Gap of a frustration-free condensate with 3 modes

N bosons with annihilators a, b, c have the Hamiltonian H/N, where H = 3B₁†B₁ + 2B₂†B₂ + B₃†B₃ + B₄†B₄ + 3B₅†B₅ and
B₁ = a² − b²
B₂ = a² − 4c²
B₃ = ab − 2ac
B₄ = ab − b²
B₅ = ab − 2bc
Bound the least nonzero level Δ as N → ∞.

All bounds are rounded outwards (lower ones down, upper ones up). The percentage width comes from the printed bounds.

H is a sum of positive terms hᵢⱼ, one for each pair of particles. On monomials in the creation operators it acts by differentiation, and is an integer matrix. Two particles: H = [[10,0,0,−6,0,−16], [0,5,−2,−2,−6,0], [0,−2,4,0,0,0], [−6,−1,0,8,0,0], [0,−6,0,0,12,0], [−16,0,0,0,0,64]] on a²,ab,ac,b²,bc,c². So a pair term has norm at most 68.427.

Upper bounds. A condensate φ on which every B vanishes has zero energy. Move one boson to an eigenvector of the weighted sum of ∇B∇Bᵀ/|φ|². That state is an eigenstate of H/N up to an error of order 1/√N, so each nonzero eigenvalue x is at least Δ. For example, by amplitudes a:b:c,
2:2:1 has [[96,−52,−88], [−52,56,−8], [−88,−8,192]]/9, x(9x² − 344x + 2672) = 0, so Δ ≤ (172 − 4√346)/9 ≤ 10.8440.

Lower bounds. H² sums products of pair terms that coincide (≥ 0), share one particle (T) or are disjoint (R ≥ 0). If T + tR ≥ κH for n particles and some fixed t, averaging over the n-subsets of N particles gives T + tR(n − 3)/(N − 3) ≥ κH(N − 2)/(n − 2). For large N the left side is at most H², so Δ ≥ κ/(n − 2). For n = 3, κ is the least generalized eigenvalue away from the zero mode. On the class of connected states on which H acts:
a³,a²b,a²c,ab²,abc,ac²,b³,b²c,bc²,c³: H = [[30,0,0,−6,0,−16,0,0,0,0], [0,20,−4,−2,−6,0,−18,0,−16,0], [0,−4,18,0,0,0,0,−6,0,−48], [−18,−2,0,18,−2,0,−6,−12,0,0], [0,−12,0,−4,21,−4,0,−2,−12,0], [−48,0,0,0,−2,72,0,0,0,0], [0,−6,0,−2,0,0,24,0,0,0], [0,0,−6,−12,−1,0,0,32,0,0], [0,−16,0,0,−6,0,0,0,88,0], [0,0,−16,0,0,0,0,0,0,192]], T = [[600,0,0,−180,44,−448,36,72,0,0], [0,330,−116,−2,−44,24,−456,60,−472,192], [0,−116,712,76,12,0,72,−192,64,−6528], [−540,−2,76,364,−42,200,−138,−392,56,0], [264,−88,24,−84,336,−336,228,−56,−912,0], [−1344,24,0,200,−168,1568,0,0,0,0], [36,−152,24,−46,38,0,390,12,0,0], [216,60,−192,−392,−28,0,36,744,0,0], [0,−472,64,56,−456,0,0,0,3360,0], [0,64,−2176,0,0,0,0,0,0,24576]], κ = 1.0199
So Δ ≥ 1.01.

Lower bounds on Δ as n grows. Knabe's version uses only the n-particle gap ε and the pair term's norm, and the other columns are κ/(n − 2):
n | largest matrix | gap ε of H ≥ | Knabe (ε − 68.427)/(n − 2) | t = 0 | t = 1 | t = 100 | seconds
3 | 10 | 8.062 | none | 1.01 | 1.01 | 1.01 | 0.02
4 | 15 | 17.71 | none | 3.03 | 5.40 | 10.779 | 0.02
5 | 21 | 30.4 | none | 4.25 | 8.04 | 10.822 | 0.02
7 | 36 | 64.18 | none | 5.26 | 10.21 | 10.8346 | 0.03
10 | 66 | 96.87 | 3.55 | 5.72 | 10.50 | 10.8389 | 0.04
15 | 136 | 151.1 | 6.35 | 5.95 | 10.65 | 10.8411 | 0.09
25 | 351 | 259.6 | 8.31 | 6.09 | 10.74 | 10.8424 | 0.6

So 10.8424 ≤ Δ ≤ 10.8440, a width of 0.015% of the upper bound. A worst state (uncertified) at n = 25, t = 100 has mean composition 44:45:11%, against 44:44:11% (100% in all before rounding) for the best condensate above.